Bounds on the magnetization curve of the spin-1 Heisenberg antiferromagnet on the square-hexagon-dodecagon lattice, J = (1, 1, 1)

Spins 1 sit on the infinite square-hexagon-dodecagon lattice (4.6.12). Its 2D cell has twelve sites (A1 to A12), and A10(−1,1) is A10 shifted by (−1,1) cells. Each cell's 18 bonds form three symmetry classes:
class 1, J₁ = 1: A1–A4, A2–A3, A5–A6, A7–A9, A8–A11, A10–A12 (making dimers)
class 2, J₂ = 1: A1–A2, A3–A4, A5–A11, A6–A8, A7–A10, A9–A12 (making dimers)
class 3, J₃ = 1: A1–A5, A2–A10(−1,1), A3–A8(0,1), A4–A9, A6–A7, A11–A12(−1,0) (making dimers)
H = Σ J Sᵢ·Sⱼ − h Σ Sᶻᵢ counts each bond once, with ħ = 1. Bound the ground-state energy per site e at every h ≥ 0, and the field h* at which all spins become polarized.

Decimal bounds and ranges are rounded outwards (lower ends down, upper ends up). Gaps come from the rounded bounds.

Let c₁, c₂, c₃ be the mean of ⟨S·S⟩ over each class, and m that of ⟨Sᶻ⟩. Then e = (1/2)c₁ + (1/2)c₂ + (1/2)c₃ − hm. A piece with total spin T has Tᶻ ≤ T, so any rising line under its levels, plotted against T, is an operator inequality in Tᶻ. Averaged over the piece's symmetry copies, it holds for these means in any state. S₁, S₂, … are a piece's spins as listed, and a sum of spins shares its letter with its quantum number.

The bond A1–A4 has levels −2, −1, 1 at T = 0, 1, 2, so c₁ ≥ max[−2, 2m − 2, 4m − 3].
The bond A1–A2 likewise gives c₂ ≥ max[−2, 2m − 2, 4m − 3].
The bond A1–A5 likewise gives c₃ ≥ max[−2, 2m − 2, 4m − 3].
(a) On the square {A1, A3, A2, A4} (opposite corners first), K = S₁+S₂, L = S₃+S₄ and T = K+L give K·L = (1/2)T(T+1) − (1/2)L(L+1) − (1/2)K(K+1). Its lowest level for each T is −6, −5, −3, 0, 4 at T = 0, 1, 2, 3, 4, and Tᶻ averages to 4m. So
  2c₁ + 2c₂ ≥ max[−6, 4m − 6, 8m − 7, 12m − 9, 16m − 12].
(b) On the three-arm star {A1, A2, A4, A5}, K = S₂+S₃+S₄ and T = S₁+K give S₁·K = (1/2)T(T+1) − (1/2)K(K+1) − 1. Its lowest level for each T is −2, −3, −4, −1, 3 at T = 0, 1, 2, 3, 4, and Tᶻ averages to 4m. So
  c₁ + c₂ + c₃ ≥ max[−4, 12m − 10, 16m − 13].

Minimizing e under these, with c₁ ≤ 1, c₂ ≤ 1, c₃ ≤ 1 and |m| ≤ 1, gives a broken line:
h | optimal c₁, c₂, c₃ | optimal m | e ≥
0 to 3 | −1, −3/2, −3/2 | 1/4 | −2 − (1/4)h
3 to 5 | −1/2, −1, −1 | 1/2 | −5/4 − (1/2)h
5 to 6 | 0, 0, 0 | 3/4 | −(3/4)h
above 6 | 1, 1, 1 | 1 | 3/2 − h
As e is concave in h, and its slope is at least −1, only the corners need proof, each by a positive combination of the inequalities:
  h = 0: e = (1/2)(c₁ + c₂ + c₃) ≥ −2
  h = 3: e = (1/2)(c₃ − 2m) + (1/2)(c₁ + c₂ − 4m) ≥ −1 − 7/4 = −11/4
  h = 5: e = (1/2)(c₃ − 4m) + (1/2)(c₁ + c₂ − 6m) ≥ −3/2 − 9/4 = −15/4
  h = 6: e = (1/2)(c₁ − 4m) + (1/2)(c₂ − 4m) + (1/2)(c₃ − 4m) ≥ −3/2 − 3/2 − 3/2 = −9/2

Trial states give upper bounds. In the cone state the spins have azimuth 0° at A1, 180° at A2, 0° at A3, 180° at A4, 180° at A5, 0° at A6, 180° at A7, 180° at A8, 0° at A9, 0° at A10, 0° at A11, 180° at A12 in every cell, and one polar angle θ. So e ≤ −(3/2) sin²θ + (3/2) cos²θ − h cos θ, which is least at cos θ = (1/6)h, up to 1.
State 1 has all spins up: c₁ = 1, c₂ = 1, c₃ = 1 and m = 1, so e ≤ 3/2 − h.

The pieces are added one at a time below. Gaps are relative to 1.500, the size of the trial energy at h = 0. The last column is what the inequalities allow once e is at most the trial energy, before that is rounded.
h | e ≥ from bonds | with (a) | with (b) | e ≤ | gap | m over its saturated value
0 | −3.000 | −2.500 | −2.000 | −1.500 (cone) | 33% | ≤ 0.42
1 | −3.000 | −2.500 | −2.250 | −1.583 (cone) | 44% | ≤ 0.55
2 | −3.000 | −2.500 | −2.500 | −1.833 (cone) | 44% | ≤ 0.64
3 | −3.000 | −2.750 | −2.750 | −2.250 (cone) | 33% | 0.08 to 0.75
4 | −3.500 | −3.250 | −3.250 | −2.833 (cone) | 28% | 0.20 to 0.84
5 | −4.000 | −3.750 | −3.750 | −3.583 (cone) | 11% | 0.41 to 0.92

Above h = 6 the lower bound equals the polarized state's energy, so h* ≤ 6. The cone is lower than that state up to h = 6. So h* = 6 exactly.